Lower bounds from smaller clusters, for charges (+2, −2, +3, −1, −2) of masses (1.5, 1.5, 1, 1, 1)

Five point charges move in continuous three-dimensional space, with H = Σ pᵢ²/2mᵢ + Σᵢ<ⱼ qᵢqⱼ/rᵢⱼ and ħ = 1. Particles 1 to 5 have charges +2, −2, +3, −1, −2 and masses 1.5, 1.5, 1, 1, 1. E is the bottom of the spectrum, at zero total momentum. Labels such as 12 name groups of particles. Bound E by splitting H.

Bounds are rounded outwards (lower ones down, upper ones up), with each ν in the sums over pairs rounded down. Gaps, and percentages of them, come from the printed numbers.

If H is split into pieces, E is at least the sum of their ground energies. An attraction −g/r with kinetic energy νk²/2, where the momentum k is conjugate to the separation, has the ground energy −g²/(2ν). An isolated pair has ν = 1/mᵢ + 1/mⱼ:
attracting pairs | g | ν | energy alone
12 | 4 | 4/3 | −6
14 | 2 | 5/3 | −1.2
15 | 4 | 5/3 | −4.8
23 | 6 | 5/3 | −10.8
34 | 3 | 2 | −2.25
35 | 6 | 2 | −9

Drop the repulsions (13, 24, 25, 45) and divide each particle's kinetic energy equally among its attractions. Rounded down, the pairs get ν₁₂ = 5/9; ν₁₄ = ν₁₅ = 13/18; ν₂₃ = 2/3; ν₃₄ = ν₃₅ = 5/6, so E ≥ −½[16/(5/9) + 4/(13/18) + 16/(13/18) + 36/(2/3) + 9/(5/6) + 36/(5/6)] ≥ −82.247. Better, particle 1 gives 0.58 to 12 and 0.42 to 15; 2 gives 0.42 to 12 and 0.58 to 23; 3 gives 0.62 to 23 and 0.38 to 35; 4 gives 0.4 to 14 and 0.6 to 34; 5 gives 0.38 to 15 and 0.62 to 35. Then ν₁₂ = 2/3; ν₁₄ = 0.4; ν₁₅ = 0.66; ν₂₃ = 1.006; ν₃₄ = 0.6; ν₃₅ = 1, and E ≥ −½[16/(2/3) + 4/0.4 + 16/0.66 + 36/1.006 + 9/0.6 + 36/1] ≥ −72.514.

At zero total momentum p₁ can be eliminated, and any combination Σcₙpₙ with cⱼ − cᵢ = 1 (and c₁ = 0) is conjugate to the separation of i and j. A semidefinite program picks
k₁₂ = p₂ + 0.65p₃ + 0.492p₄ + 0.478p₅, ν₁₂ = 0.914
k₁₄ = 0.216p₂ + 0.266p₃ + p₄ + 0.214p₅, ν₁₄ = 0.69
k₁₅ = 0.393p₂ + 0.533p₃ + 0.4p₄ + p₅, ν₁₅ = 1.009
k₂₃ = −0.381p₂ + 0.619p₃ + 0.124p₄ + 0.186p₅, ν₂₃ = 1.313
k₃₄ = −0.069p₂ − 0.268p₃ + 0.732p₄ − 0.071p₅, ν₃₄ = 1.036
k₃₅ = −0.152p₂ − 0.5p₃ − 0.105p₄ + 0.5p₅, ν₃₅ = 1.463
To three decimals, Σνk² is 1.331p₂² + 1.665p₃² + 1.664p₄² + 1.666p₅² + 1.332p₂·p₃ + 1.333p₂·p₄ + 1.332p₂·p₅ + 1.331p₃·p₄ + 1.332p₃·p₅ + 1.332p₄·p₅, and twice the kinetic energy is 1.333p₂² + 1.667p₃² + 1.667p₄² + 1.667p₅² + 1.333p₂·p₃ + 1.333p₂·p₄ + 1.333p₂·p₅ + 1.333p₃·p₄ + 1.333p₃·p₅ + 1.333p₄·p₅. Unrounded, the latter minus the former is positive semidefinite. So E ≥ −½[16/0.914 + 4/0.69 + 16/1.009 + 36/1.313 + 9/1.036 + 36/1.463] ≥ −49.937.

A triple can also keep part of a repulsion. Each takes a positive part of the kinetic form, which fixes its three ν (rounded here, with their shares of the isolated values; the rest of each is spent in triples that lack that pair). Its energy is at least inf (hφ)/φ for its Hamiltonian h and any φ > 0 (Barta). Here log φ is a polynomial of 255 terms in compactified distances, and Bernstein expansions verify the infimum. With optimized shares:
124: potential −0.56/r₁₂ − 0.92/r₁₄ + 0.76/r₂₄, with ν₁₂ = 0.1920 (14%), ν₁₄ = 0.4395 (26%), ν₂₄ = 0.0989 (5.9%). Its pair 14 alone would have −0.9629, and the triple is above −0.9703.
125: potential −0.64/r₁₂ − 0.8/r₁₅ + 0.8/r₂₅, with ν₁₂ = 0.2122 (16%), ν₁₅ = 0.2966 (18%), ν₂₅ = 0.0156 (0.94%). Its pair 15 alone would have −1.079, and the triple is above −1.0850.
145: potential −0.94/r₁₄ − 0.6/r₁₅ + 0.82/r₄₅, with ν₁₄ = 0.4640 (28%), ν₁₅ = 0.2135 (13%), ν₄₅ = 0.0981 (4.9%). Its pair 14 alone would have −0.9522, and the triple is above −0.9582.
123: potential −2.8/r₁₂ − 2.58/r₂₃ + 3.12/r₁₃, with ν₁₂ = 0.7917 (59%), ν₂₃ = 0.6725 (40%), ν₁₃ = 0.0957 (5.7%). Its pair 12 alone would have −4.951, and the triple is above −4.9956.
234: potential −0.84/r₂₃ − 1.5/r₃₄ + 1.24/r₂₄, with ν₂₃ = 0.2421 (15%), ν₃₄ = 0.6769 (34%), ν₂₄ = 0.1907 (11%). Its pair 34 alone would have −1.662, and the triple is above −1.6738.
235: potential −2.58/r₂₃ − 2.88/r₃₅ + 3.2/r₂₅, with ν₂₃ = 0.6949 (42%), ν₃₅ = 0.8618 (43%), ν₂₅ = 0.0688 (4.1%). Its pair 35 alone would have −4.812, and the triple is above −4.8491.
345: potential −1.35/r₃₄ − 0.84/r₃₅ + 1.18/r₄₅, with ν₃₄ = 0.6352 (32%), ν₃₅ = 0.2723 (14%), ν₄₅ = 0.1598 (8.0%). Its pair 34 alone would have −1.435, and the triple is above −1.4442.
134: potential −0.14/r₁₄ − 0.15/r₃₄ + 0.06/r₁₃, with ν₁₄ = 0.1272 (7.6%), ν₃₄ = 0.1235 (6.2%), ν₁₃ < 0.0001. Its pair 34 alone would have −0.09109, and the triple is above −0.1758.
135: potential −2.6/r₁₅ − 2.28/r₃₅ + 2.82/r₁₃, with ν₁₅ = 0.9453 (57%), ν₃₅ = 0.7567 (38%), ν₁₃ = 0.0496 (3.0%). Its pair 15 alone would have −3.576, and the triple is above −3.5971.
So E ≥ −0.9703 − 1.0850 − 0.9582 − 4.9956 − 1.6738 − 4.8491 − 1.4442 − 0.1758 − 3.5971 ≥ −19.750.

From above, 300 correlated Gaussians give E ≤ −16.519, in ball arithmetic. Relative to that energy:
pieces | E ≥ | gap | seconds
pairs, equal shares | −82.247 | 398% | –
pairs, tuned shares | −72.514 | 339% | –
pairs, mixed momenta | −49.937 | 202% | 0.06
triples | −19.750 | 20% | 250
Thus −19.750 ≤ E ≤ −16.519, from the row for triples. Triples close 90% of the gap that pairs leave.

The rest is uncertified. The triples' own trial energies add up to −19.602, so up to about 4.6% of their gap comes from bounding them, and the rest from the splitting. With the repulsions dropped, the best triples would give about −48.5. In the Gaussian state the repulsion is 7.62 (13), 1.61 (24), 5.80 (25) and 1.53 (45), or 50% of the pairs' gap of 33.418. Each triple's mean in that state exceeds its bound. The last column is the loss, relative to |E|, of the best splitting without that triple and its copies.
triple | mean | excess, over all copies | loss without it
124 | −0.6558 | 0.3145 | 1.2%
125 | −0.7427 | 0.3423 | 2.9%
145 | −0.7097 | 0.2485 | 2.0%
123 | −4.5359 | 0.4597 | 23%
234 | −1.3942 | 0.2796 | 5.7%
235 | −4.2292 | 0.6199 | 30%
345 | −1.0573 | 0.3869 | 3.7%
134 | −0.1149 | 0.0609 | under 0.5%
135 | −3.0802 | 0.5169 | 19%

The relaxations' optimal ⟨1/r⟩, beside the Gaussian state's:
pairs | coupling | pairs' optimum | triples' optimum | Gaussians
12 | −4 | 4.38 | 2.2 | 1.82
13 | +6 | dropped | 1.0 | 1.27
14 | −2 | 2.90 | 1.4 | 0.852
15 | −4 | 3.96 | 2.0 | 1.94
23 | −6 | 4.57 | 2.6 | 2.96
24 | +2 | dropped | 0.78 | 0.805
25 | +4 | dropped | 1.1 | 1.45
34 | −3 | 2.90 | 1.4 | 0.855
35 | −6 | 4.10 | 2.2 | 2.09
45 | +2 | dropped | 0.69 | 0.764